TM gap above band 4 of a rectangular photonic crystal of round rods, with plane group pg

Light in the plane of an infinite crystal obeys −∇²E = (2πν)² εE, for the field perpendicular to the plane, where ν is 1 over the vacuum wavelength. The cell is spanned by perpendicular vectors of lengths 1 and 1.5. With centres in fractional coordinates, ε = 16 in discs of radius 0.09 centred at (0, 0.35) and (0, 0.85); ε = 16 in discs of radius 0.12 centred at (0.45, 0.05) and (0.55, 0.55); and ε = 1 elsewhere. Bound max ν₄(k) and min ν₅(k) over the Brillouin zone.

Bounds, including that on |k|, are rounded outwards (lower ones down, upper ones up). So are the percentages that bound gap/midgap, which come from the printed bounds on ν.

Wave vectors are listed in the reciprocal basis, so exp(2πi G·r) is periodic for integers G = (h, j), and |G|² = h² + (4/9)j². The discs fill f = 2×π×0.09²/1.5 ≈ 0.03393 and 2×π×0.12²/1.5 ≈ 0.06032 of the cell. So ε has mean 2.414 and Fourier coefficients 15 × Σ f F S, where F = 2J₁(x)/x at x = 2π|G| × radius, and S is the mean of exp(−2πi G·r) over the centres. These are the first few, with each entry calculated from unrounded values:

G | G² | x | F | S | coefficient
(0, 1) | 4/9 | 0.38, 0.50 | 0.982, 0.969 | 0, 0 | 0
(1, 0) | 1 | 0.57, 0.75 | 0.961, 0.931 | 1, −0.951 | −0.312
(1, 1) | 13/9 | 0.68, 0.91 | 0.943, 0.901 | 0, −0.095 − 0.294i | −0.078 − 0.240i
(0, 2) | 16/9 | 0.75, 1.01 | 0.931, 0.879 | −0.309 + 0.951i, 0.809 − 0.588i | 0.497 − 0.017i
(1, 2) | 25/9 | 0.94, 1.26 | 0.893, 0.815 | −0.309 + 0.951i, −0.769 + 0.559i | −0.708 + 0.845i
(2, 0) | 4 | 1.13, 1.51 | 0.848, 0.741 | 1, 0.809 | 0.975
(0, 3) | 4 | 1.13, 1.51 | 0.848, 0.741 | 0, 0 | 0

Write [g] for a function's matrix in the kept plane waves. Ritz's method, with [ε], gives upper bounds. By Cauchy–Schwarz, multiplication by a positive g is at least the operator that is [1/g]⁻¹ on those waves and 0 on the rest. Apply that to g = c − ε, with a constant c > 16. The omitted waves then decouple and see ε = c. So replacing [ε] by c − [1/g]⁻¹ gives lower bounds, so long as each omitted wave has |k + G|² ≥ cν².

Symmetry and time reversal leave 1/4 of the zone, a quadrilateral with corners Γ = (0, 0), Y = (0, 1/2), X = (1/2, 0) and S = (1/2, 1/2). There |k| ≤ 0.601, so c = (least omitted |G| − 0.601)²/0.78², rounded down, serves up to ν = 0.78. Where a coarse search puts the edges:

waves | next G² | c | ν₄ at (0, 1/4) | ν₅ at X | time
15 | 4 | 3.21 | ≤ 0.474, no lower bound | ≤ 0.746, no lower bound | 6 ms
47 | 97/9 | 11.8 | ≤ 0.442, no lower bound | ≤ 0.716, no lower bound | 12 ms
133 | 256/9 | 36.8 | [0.422, 0.435] | [0.655, 0.678] | 0.1 s
349 | 676/9 | 106 | [0.4319, 0.4344] | [0.6705, 0.6746] | 1.6 s

With 349 waves, the symmetry points and corners have:

k | vacuum ν² | ν₄ | ν₅
Γ | 0, 4/9 (×2), 1 (×2) | [0.431, 0.435] | [0.691, 0.696]
Y | 1/9 (×2), 1 (×2), 10/9 (×4) | [0.429, 0.432] | [0.723, 0.728]
X | 1/4 (×2), 25/36 (×4) | [0.422, 0.425] | [0.670, 0.675]
S | 13/36 (×4), 5/4 (×4) | [0.371, 0.375] | [0.702, 0.707]

The quadratic form is convex in k. So on a triangle, the top Ritz value in the centre's four lowest states is greatest at a corner, and bounds ν₄ from above. Five triangles give ν₄ ≤ 0.4565, as the worst cell keeps the better bound that the same test gave on a larger cell, from which it was cut:

corners | its ν there | bound kept from a larger cell
Γ, Y, (1/4, 1/4) | 0.4432, 0.4469, 0.4273 | –
Γ, (1/4, 0), (1/4, 1/4) | 0.4534, 0.4183, 0.4325 | –
(1/4, 0), X, (1/4, 1/4) | 0.4200, 0.4400, 0.4238 | –
(1/4, 1/4), Y, S | 0.4242, 0.4707, 0.4079 | 0.4565 on Γ, Y, S
(1/4, 1/4), X, S | 0.4310, 0.4492, 0.3945 | –

For ν₅, take the lower-bound form, replace it by its tangent in k at the centre, and add a large penalty, of rank four, on its own four lowest states there. The least eigenvalue is then at most ν₅², and concave in k, so it's least at a corner. Five triangles give ν₅ ≥ 0.6487:

corners | its ν there
Γ, Y, (1/4, 1/4) | 0.6743, 0.7101, 0.6763
Γ, (1/4, 0), (1/4, 1/4) | 0.6810, 0.6722, 0.6762
(1/4, 0), X, (1/4, 1/4) | 0.6713, 0.6533, 0.6770
(1/4, 1/4), Y, S | 0.6811, 0.7002, 0.6670
(1/4, 1/4), X, S | 0.6735, 0.6487, 0.6838

Now bisect the worst cell repeatedly, each half keeping its parent's bound if that is better.

triangles | max ν₄ ≤ | min ν₅ ≥ | gap/midgap ≥ | time
2 + 2 | 0.5003 | 0.6236 | 21.9% | 0.5 s
5 + 5 | 0.4565 | 0.6487 | 34.7% | 1.6 s
20 + 20 | 0.4387 | 0.6694 | 41.6% | 6.4 s
80 + 80 | 0.4345 | 0.6701 | 42.6% | 29 s

So 0.4345 < ν < 0.6701 has no TM mode. Conversely ν₄ ≥ 0.4319 at (0, 1/4) and ν₅ ≤ 0.6746 at X, which encloses both edges and limits the ratio to 43.9%. Before rounding, the cutoff's uncertainty in those two levels makes up 93% of the enclosures' combined width. The Ritz states of ν₄ at Γ and ν₅ at X hold 90% and 57% of their electric energy where ε = 16.

TE modes fill this gap: band 2 runs from below 0.307 at Y to above 0.569 at Γ and band 4 runs from below 0.555 at S to above 0.752 at Γ.

With 147 waves and other sizes:

radius | max ν₄ | min ν₅
0.075, 0.105 | [0.454, 0.479] | [0.701, 0.739]
0.085, 0.115 | [0.428, 0.449] | [0.664, 0.699]
0.095, 0.125 | [0.405, 0.424] | [0.625, 0.657]
0.105, 0.135 | [0.386, 0.403] | [0.588, 0.618]

Raising ε anywhere lowers every frequency, so 0.479 < ν < 0.588 stays free of TM modes even if each radius errs independently by up to 0.015.